An infinite capped chair honeycomb sheet of BBr, with a cell of 5.4 bohr and model ions

The sheet has two axes of 5.4 bohr at 120°, and each cell holds B at ±(1/3, 2/3, 0.5) and Br at ±(1/3, 2/3, 4.2), given as two fractions of those axes and a height z in bohr. The atoms are clamped model ions, with Z = 3, r_c = 0.9 for B, and Z = 7, r_c = 0.8 for Br. They repel as point charges, and attract an electron by −Z[erf(2r/r_c + 2) + erf(2r/r_c − 2)]/2r. Electrons, N = 20 per cell, move in all of three-dimensional space with kinetic energy p²/2 and repulsion 1/r (atomic units). Bound the ground-state energy per cell, e, in the limit of large periodic supercells.

Bounds are rounded outwards (lower ones down, upper ones up). Gaps and percentages come from the printed numbers.

From below. Replace the repulsion by erf(r/s)/r with s = 1.4, which is smaller and has a positive Fourier transform. Its energy then lies above its tangent at any reference charge (Onsager). Neutralize each ion by Gaussian clouds ∝ exp(−r²/w²), with the charges B 3 (w = 2); Br 7 (w = 1.6). The electrons become independent, and a cloud of charge q adds q erf(r/√(w² + s²))/r to its ion's potential, which makes it short-ranged:

r | 0.4 | 0.8 | 2 | 3 | 4
B | 0.94 | −0.074 | −0.37 | −0.082 | −0.015
Br | 2.3 | −0.83 | −0.64 | −0.11 | −0.014

The constants per cell are −N/(s√π) = −8.060 for the electrons' self-energy, −23.997 for the clouds', and 2.603 from the leftover repulsions Σqq′ erfc(d/√(w² + w′² + s²))/d between sites at distance d. They come from these pairs, at unrounded d:

pair | d | number per cell | energy
B–B | 3.274 | 3 | 1.174
B–Br | 3.700 | 2 | 0.829
B–B | 5.400 | 6 | 0.155
Br–Br | 5.400 | 6 | 0.223
B–Br | 5.640 | 6 | 0.140
others | – | – | 0.082

Neumann walls can only lower the levels, so cut space at a centred slab of thickness 18. Outside it the potential exceeds −0.0021, so nothing there lies below the Fermi level, −0.0644. Each screened ion's potential is negative from the walls on, so adding its mirror images lowers the potential inside and makes it periodic. Those bands are certified with 1685 cosine and plane waves, where a Schur complement for the others costs 0.013, and on 121 k-points, where concavity in k costs 0.050. With both allowances they sum to at least −7.251, and the occupied ones, with all but the farthest waves' part of that complement, are:

band | near k = 0 | sampled range | electrons | energy
1 | −0.814 | −0.814 to −0.713 | 2 | −1.504
2 | −0.797 | −0.797 to −0.711 | 2 | −1.485
3 | −0.598 | −0.598 to −0.406 | 2 | −0.999
4 | −0.376 | −0.411 to −0.327 | 2 | −0.723
5 | −0.253 | −0.346 to −0.244 | 2 | −0.600
6 | −0.063 | −0.320 to −0.063 | 1.98 | −0.538
7 | −0.063 | −0.286 to −0.063 | 1.98 | −0.412
8 | −0.057 | −0.271 to −0.057 | 1.98 | −0.348
9 | −0.057 | −0.210 to −0.057 | 1.97 | −0.304
10 | −0.004 | −0.179 to 0.019 | 1.49 | −0.218
11 | 0.080 | −0.163 to 0.085 | 0.6 | −0.068
The energies total −7.199. Concavity, the farthest waves and rounding take off another 0.052.

From above. Take Bloch orbitals that vanish on the walls (1612 waves, periodic parts frozen around each of 36 k-points). Confining the electric field to the slab can only raise its energy (Thomson), which bounds the electrostatics by an Ewald sum over mirror images, whose cores only repel. The freezing damps exchange at separation r by no more than a factor 1 − (r/15)², and what lies beyond is negative and dropped.

trial state | kinetic | ions and Hartree ≤ | exchange ≤ | e ≤ | time
unpolarized | 11.857 | −35.536 | −6.498 | −30.17 | 85 s

The lower bound depends on the clouds as follows, each with its own s. The sums list the three constants in the order above, and gaps are relative to the trial state's exchange energy.

clouds | s | constants + bands | e ≥ | gap to −30.17, over 6.498 | time
points (w = 0) | 2.1 | −5.373 − 31.165 + 0.392 − 5.367 | −41.52 | 175% | 12 s
B 3 (w = 2); Br 7 (w = 1.6) | 1.4 | −8.060 − 23.997 + 2.603 − 7.251 | −36.71 | 101% | 12 s

At fixed clouds, s trades two losses, measured here in the best trial state: the dropped repulsion erfc(r/s)/r, mirror images included, and the energy of the density's fluctuations about its mean.

s | dropped repulsion | fluctuations | constants + bands | e ≥
0.63 | 0.579 | 11.9 | −17.911 − 27.044 + 1.673 − 1.709 | −45.00
0.98 | 1.44 | 6.05 | −11.514 − 25.815 + 1.982 − 3.145 | −38.50
1.4 | 3.02 | 3.26 | −8.060 − 23.997 + 2.603 − 7.251 | −36.71
1.8 | 5.08 | 2.04 | −6.269 − 22.152 + 3.536 − 12.857 | −37.75
2.1 | 6.96 | 1.52 | −5.373 − 20.793 + 4.511 − 17.640 | −39.30

The walls can also be moved in. The spreads are the electrons' uncertified rms z.

slab | potential outside ≥ | e ≥ (Neumann) | spread | e ≤ (Dirichlet) | spread
14 | −0.16 | −37.06 | some at the floor | −29.88 | 3.68
16 | −0.022 | −36.73 | 3.74 | −30.14 | 3.73
18 | −0.0021 | −36.71 | 3.72 | −30.17 | 3.75

So −36.71 ≤ e ≤ −30.17, a gap of 0.327 per electron. Per cell it is 101% of the trial exchange energy and 22% of the upper bound's size. Narrowing the slab to 14 costs 0.35 below and 0.29 above, and there the proved floor outside, which is not sharp, limits the Fermi level. At s = 1.4 the two losses make up 46.2% and 49.8% of the gap, and the band sum's allowances 1.0%, which leaves 3.0% for the rest.